Energy bounds for the spin-½ XXZ chain with bonds from the substitution A → AB, B → BABA

An infinite chain has spins Sₙ of length ½ (ħ = 1). A bond of type A adds SˣₙSˣₙ₊₁ + SʸₙSʸₙ₊₁ + 0.5 SᶻₙSᶻₙ₊₁ to H, and one of type B adds −2 (SˣₙSˣₙ₊₁ + SʸₙSʸₙ₊₁) − SᶻₙSᶻₙ₊₁. The letters are those of the infinite word that A → AB, B → BABA generates. Bound the ground-state energy per site, e.

Bounds are rounded outwards (lower ones down, upper ones up). Gaps come from the printed bounds.

The word begins ABBABABABAABBABAABBABAAB. The letter counts transform by [[1, 2], [1, 2]], with leading eigenvalue 3, so A and B have frequencies 1/2 and 1/2. Counting longer words in the substituted ones gives theirs likewise. Share each term equally among the windows of three spins that hold it. H is the sum of the windows' operators, so e is at least the mean of their lowest levels.

bonds | frequency | operator | lowest level
AA | 1/8 | 0.5 (Sˣ₁Sˣ₂ + Sʸ₁Sʸ₂) + 0.25 Sᶻ₁Sᶻ₂ + 0.5 (Sˣ₂Sˣ₃ + Sʸ₂Sʸ₃) + 0.25 Sᶻ₂Sᶻ₃ | −(1 + √33)/16 ≈ −0.42154
AB | 3/8 | 0.5 (Sˣ₁Sˣ₂ + Sʸ₁Sʸ₂) + 0.25 Sᶻ₁Sᶻ₂ − (Sˣ₂Sˣ₃ + Sʸ₂Sʸ₃) − 0.5 Sᶻ₂Sᶻ₃ | −0.50052
BA | 3/8 | −(Sˣ₁Sˣ₂ + Sʸ₁Sʸ₂) − 0.5 Sᶻ₁Sᶻ₂ + 0.5 (Sˣ₂Sˣ₃ + Sʸ₂Sʸ₃) + 0.25 Sᶻ₂Sᶻ₃ | −0.50052
BB | 1/8 | −(Sˣ₁Sˣ₂ + Sʸ₁Sʸ₂) − 0.5 Sᶻ₁Sᶻ₂ − (Sˣ₂Sˣ₃ + Sʸ₂Sʸ₃) − 0.5 Sᶻ₂Sᶻ₃ | (1 − √33)/8 ≈ −0.59307

So e ≥ −0.5023.

From above, cut the chain into blocks in symmetrized ground states, so that cut bonds average to zero. For example, open blocks have ground energies −0.625 for A, −0.750 for B, −1.492 for AAB, −1.500 for ABA, −1.656 for ABB and −1.639 for BAB. Optimized cuts give e ≤ −0.354 for blocks of up to 2 spins, −0.399 for 4, −0.425 for 6, −0.430 for 8, −0.434 for 10, −0.439 for 12 and −0.440 for 14. With up to six, the main blocks are ABBAB (42% of the spins), ABABB (25%) and BABAB (25%). After 6 substitutions A and B become blocks of 486 and 972 spins that tile the chain with the frequencies of A and B. On them, matrix-product states of bond dimension 16 have energies of at most −221.04 and −442.13, so the mean energy over the mean length gives e ≤ −0.454.

In the optimized lower bounds below, each window may pass to the next any operator on their common spins, which can beat the shares printed above. A gap is the distance to −0.454, as a fraction of |e| ≈ 0.454.

spins | words | equal shares | gap | optimized | gap | time
3 | 4 | −0.5023 | 11% | −0.5023 | 11% | 0.1 s
4 | 6 | −0.524 | 15% | −0.501 | 10% | 0.3 s
5 | 9 | −0.486 | 7.0% | −0.475 | 4.6% | 0.6 s
6 | 12 | −0.495 | 9.0% | −0.475 | 4.6% | 2 s

Hence −0.475 ≤ e ≤ −0.454. The lower bound comes from the optimized windows of five spins in this table, by a separate certificate that is not printed.